A strict-correlation bound on the ground state of five electrons hopping on 8 sites in a row

A finite lattice model has five spin-½ electrons, at most two per site. The sites are at A 0, B 1, C 2, D 3, E 4, F 5, G 6, H 7. The screened pair energy 200 exp(−r/2)/r is rounded to w = 121, 37, 15, 7, 3, 2, 1 at distances r = 1, 2, 3, 4, 5, 6, 7. A pair on one site has w = 180. A trap 36r² around D gives the rounded site energies v = A 324, B 144, C 36, D 0, E 36, F 144, G 324, H 576. With n_i counting the particles on site i, the Hamiltonian is Ĥ = T + Σ v_i n_i + W, where W is the total repulsion and T hops with amplitude −t = −50 along the bonds AB, BC, CD, DE, EF, FG, GH. E₀ is its lowest eigenvalue.

Bounds are rounded outwards (lower ones down, upper ones up). Gaps come from the printed numbers.

The pair energies are
    A   B   C   D   E   F   G   H
A 180 121  37  15   7   3   2   1
B     180 121  37  15   7   3   2
C         180 121  37  15   7   3
D             180 121  37  15   7
E                 180 121  37  15
F                     180 121  37
G                         180 121
H                             180

Upper bounds. Without hopping, the best configuration (list of occupied sites) is BCDEF, with repulsion 121 + 37 + 15 + 7 + 121 + 37 + 15 + 121 + 37 + 121 = 632 and site energy 360, so E₀ ≤ 992. A trial vector from diagonalizing 1568 states of least |S_z| gives E₀ ≤ 740.29, with ⟨n⟩ = A 0.17, B 0.92, C 0.90, D 1.01, E 0.90, F 0.91, G 0.19, H 0.01 (rounding makes them total 5.01). Gaps are relative to the 251.71 that hopping gains.

Lower bounds. For any potential u, Ĥ = (T + Σ (v_i + u_i) n_i) + (W − Σ u_i n_i). The first part describes free fermions, and is at least the sum of its lowest filled levels, which are rounded down here. The second is classical, and is at least its minimum over the 504 configurations.
1. Take u = 0. The filled levels sum to −2·60.00 + 2·15.26 + 69.39 = −20.09. The classical minimum is 267, at ABDFH (tied with ACEGH). So E₀ ≥ 246.91 (gap 196%).
2. Take u = −v, which leaves bare hopping. The filled levels sum to −2·93.97 − 2·76.61 − 50.00 = −391.16. The classical minimum is 632 + 360 = 992, at BCDEF. So E₀ ≥ 600.84 (gap 55%).
3. Take the mean field of the trial occupations, Σ_{j≠i} w_ij ⟨n_j⟩ + 90⟨n_i⟩, rounded and shifted: u = (101, 187, 286, 299, 286, 189, 103, 0). The filled levels sum to 2·226.31 + 2·268.73 + 306.52 = 1296.60. The classical minimum is 399 − 1075 = −676, at ACDEG. So E₀ ≥ 620.60 (gap 48%).
4. Maximize over u, which is Kohn–Sham theory with the strictly correlated functional, and round: u = (75, 193, 275, 307, 276, 195, 77, 0). The filled levels sum to 2·225.05 + 2·265.06 + 308.44 = 1288.66. The classical minimum is 514 − 1128 = −614, at ACDEF (tied with BCDEF, BCDEG and BDDFH). So E₀ ≥ 674.66 (gap 26%).

Before u is rounded, mixtures of the free ground states and of the classical minima share one density, A 0.16, B 0.84, C 0.99, D 1.01, E 0.99, F 0.83, G 0.17, H 0.01 (uncertified). The determinant of the filled levels is itself a trial state, with energy at most 765.7. The gap of 65.63 has two sources: the trial vector lies 17.36 above step 4's sum of levels and 48.27 above its classical minimum. Eight of the vector's likeliest configurations are
configuration | repulsion W | Σu | W − Σu above its minimum | probability
BCDEF | 632 | 1246 | 0 | 0.201
BCDFF | 577 | 1165 | 26 | 0.057
BBDEF | 577 | 1164 | 27 | 0.056
BCDEG | 514 | 1128 | 0 | 0.048
ACDEF | 514 | 1128 | 0 | 0.042
BCDDF | 713 | 1277 | 50 | 0.033
BDDEF | 713 | 1278 | 49 | 0.033
CCDEF | 805 | 1328 | 91 | 0.031

Changing the hopping, with u optimized anew and each gap relative to that hopping's gain:
t | E₀ ≥, with u = 0 | E₀ ≥, best u | E₀ ≤ | gap
2 | 374.6 | 980.94 | 991.06 | 1077%
8 | 369.9 | 946.42 | 977.90 | 223%
20 | 347.8 | 872.76 | 923.74 | 75%
50 | 246.9 | 674.66 | 740.29 | 26%
80 | 99.6 | 468.10 | 536.28 | 15%
200 | −674.9 | −414.38 | −337.51 | 5.8%